Weighted clusters for the spin-1/2 XXZ model in a field on the trellis lattice, J = (0.5, 1, 0.8), Δ = 2, h = 0.8

Spins 1/2 sit on the infinite trellis lattice (3³.4²). Its 2D cell has two sites (A1, A2), and A1(1,0) is A1 shifted by (1,0) cells. Each cell's five bonds form three symmetry classes:
class 1, J₁ = 0.5: A1–A1(1,0), A2–A2(1,0) (making chains)
class 2, J₂ = 1: A1–A2, A1–A2(1,0) (making chains)
class 3, J₃ = 0.8: A1–A2(0,1) (making dimers)
H = Σ J (SˣᵢSˣⱼ + SʸᵢSʸⱼ + Δ SᶻᵢSᶻⱼ) − h Σ Sᶻᵢ counts each bond once, with Δ = 2, h = 0.8 and ħ = 1. Bound the ground-state energy per site, e.

Bounds are rounded outwards (lower ones down, upper ones up). Gaps and percentages come from the printed numbers.

Let t₁, t₂, t₃ be the means of ⟨SˣSˣ + SʸSʸ⟩ over each class, z₁, z₂, z₃ those of ⟨SᶻSᶻ⟩ over each class and m that of ⟨Sᶻ⟩ over the sites. Then e = 0.5 t₁ + t₂ + 0.4 t₃ + z₁ + 2z₂ + 0.8 z₃ − 0.8 m. Let each bond take the field (4/19)|J| from each end. One bond splits by its total Sᶻ, with levels −0.5, 0, 11/76, 27/76 in class 1; −1, 0, 11/38, 27/38 in class 2; −0.8, 0, 22/95, 54/95 in class 3. Term by term, e ≥ −0.5 − 1 − (1/2) × 0.8 = −1.9000.

Any state bounds e from above. These repeat a unit along the given cell vectors, perhaps with commuting or disjoint gates on top, so that interval arithmetic can evaluate them on the infinite lattice.
optimized unit | repeated by | e ≤
twelve unentangled spins | (3,0) (1,−2) | −0.4848
twelve spins with 30 commuting gates exp(−iθSᶻSᶻ), one a bond, in local axes | (3,0) (1,−2) | −0.5898
one 14-site cluster | (3,1) (1,−2) | −0.5925
one 16-site cluster joined by four 4-site gates | (4,0) (1,−2) | −0.6153

For Anderson's cluster bound, spread one cell's total couplings, 1 for t₁, 2 for t₂, 0.8 for t₃, 2 for z₁, 4 for z₂, 1.6 for z₃ and −1.6 for m, over the matching terms in a cluster, to make an operator W. Averaged over its symmetry copies, ⟨W⟩ = 2e in the ground state, so e ≥ λ/2 for its lowest eigenvalue λ. The weights can be tuned, and other terms added with weights that cancel over equivalent places, since neither changes that average. These are six of 50 clusters tried with tuned weights, each the best trade-off of bound and simplicity in its size range, except V, picked as a weaker contrast:
I, A1 with its five neighbours: A1, A2(0,1), A2, A2(1,0), A1(1,0), A1(−1,0)
II, A1 with its five neighbours and two further sites: A1, A2(0,1), A2, A2(1,0), A1(1,0), A1(−1,0), A1(0,−1), A1(1,−1)
III, a class-2 bond with its six neighbours and two further sites: A1, A2, A1(−1,0), A2(1,0), A1(1,0), A2(−1,0), A1(0,−1), A2(0,1), A1(1,−1), A2(−1,1)
IV, a class-2 bond with its six neighbours and four further sites: A1, A2, A1(−1,0), A2(1,0), A1(1,0), A2(−1,0), A1(0,−1), A2(0,1), A1(1,−1), A2(−1,1), A1(−1,1), A2(1,−1)
V, a class-3 bond with four of its eight neighbours and six further sites: A1, A2(0,1), A2, A1(0,1), A2(1,0), A1(−1,1), A1(0,−1), A1(1,−1), A2(0,2), A2(−1,2), A2(1,−1), A1(−1,2)
VI, a class-2 bond with its six neighbours and six further sites: A1, A2, A1(−1,0), A2(1,0), A1(1,0), A2(−1,0), A1(0,−1), A2(0,1), A1(1,−1), A2(−1,1), A1(−2,0), A2(2,0), A1(−1,1), A2(1,−1)

The table has certified lower bounds on e, with the number of free weights in brackets. The gap is from a row's best bound to the best trial state's energy, relative to that energy's magnitude, 0.6153.
cluster | sites | bonds by class | equal weights | tuned weights | added pair terms | added three-site terms | gap | seconds
I | 6 | 3+4+1 | −0.9264 | −0.7139 (7) | none free | −0.7103 (15) | 15% | 0.3
II | 8 | 4+4+3 | −0.8396 | −0.6947 (12) | −0.6943 (18) | −0.6874 (62) | 12% | 1
III | 10 | 6+5+4 | −0.8534 | −0.6854 (14) | −0.6810 (30) | −0.6750 (144) | 9.7% | 11
IV | 12 | 6+9+4 | −0.7658 | −0.6763 (19) | −0.6714 (43) | not run | 9.1% | 11
V | 12 | 4+8+5 | −0.7684 | −0.7286 (9) | −0.7264 (17) | −0.7201 (71) | 17% | 12
VI | 14 | 8+11+4 | −0.7760 | −0.6732 (24) | −0.6682 (62) | not run | 8.6% | 50
On VI, tuned weights close 64% of the gap from −0.7760 and added pair terms 3.1%. The 10 sites of III beat the 12 of V by 0.0451.

Number the sites of I from 1 to 6. Each row's terms share its weight evenly.
for | terms | equal weight | mean in a ground state of that W | tuned weight
t₁ | 1–5, 1–6 | 2/3 | 0.024 | 0.735
t₁ | 3–4 | 1/3 | −0.073 | 0.265
t₂ | 1–3, 1–4 | 1 | −0.029 | 1.67
t₂ | 3–6, 4–5 | 1 | −0.465 | 0.33
t₃ | 1–2 | 0.8 | −0.493 | 0.8
z₁ | 1–5, 1–6 | 4/3 | 0.021 | 1.501
z₁ | 3–4 | 2/3 | −0.080 | 0.499
z₂ | 1–3, 1–4 | 2 | −0.022 | 2.997
z₂ | 3–6, 4–5 | 2 | −0.245 | 1.003
z₃ | 1–2 | 1.6 | −0.248 | 1.6
m | 1 | −4/15 | 0.000 | −0.85
m | 2 | −4/15 | 0.000 | −0.453
m | 3, 4 | −8/15 | 0.000 | −0.226
m | 5, 6 | −8/15 | 0.000 | −0.071
Equal weights let z₂ be −0.245 on 3–6 but −0.022 on the equivalent 1–3. Tuning gives these two terms the weights 0.50 and 1.5, and both means become −0.093 in a mixture of the tuned W's lowest states. For total Sᶻ = 0, 1, 2, 3, W's lowest levels are −1.4276, −1.4158, −1.4280, 1.1000, and no other sector goes below the least of them. With these rounded weights, interval Cholesky factorization proves W ≥ −1.4280, so e ≥ −0.7140. The table's −0.7139 comes from a separate certificate, with the weights tuned to seven decimals.

The best lower bound is the table's entry for VI with added pair terms, whose certificate isn't printed. So −0.6682 ≤ e ≤ −0.6153, which is 0.1305 to 0.1834 below the unentangled state's −0.4848. Diagonalizing 16 sites with periods (4,0) (1,−2) gives an uncertified −0.6623.
uncertified mean | optimum of cluster VI | best trial state | difference × coefficient in e
t₁ | −0.0186 | −0.0088 | 0.0049
t₂ | −0.1653 | −0.1525 | 0.0128
t₃ | −0.2505 | −0.1776 | 0.0292
z₁ | −0.0199 | 0.0006 | 0.0205
z₂ | −0.1006 | −0.1100 | −0.0188
z₃ | −0.1666 | −0.1502 | 0.0131
m | 0.0488 | 0.0598 | −0.0088
The last column adds up to 0.0529, which is cluster VI's gap.

Retuning cluster IV, without added terms, at other values of h gives these bounds, beside some of its uncertified means:
h | e ≥ | m
0.2 | −0.6595 | 0.01
0.4 | −0.6626 | 0.02
0.6 | −0.6681 | 0.03
1 | −0.6882 | 0.07
1.2 | −0.7046 | 0.09
1.6 | −0.7468 | 0.12
Used as a trial state at another h, the original ground state has energy e + (−m)(h − 0.8), which can't be below that row's bound. Since e ≤ −0.6153, h = 1.6 gives m ≤ (−0.7468 + 0.6153)/(−0.8) ≤ 0.165 and h = 0.2 gives m ≥ (−0.6595 + 0.6153)/0.6 ≥ −0.074.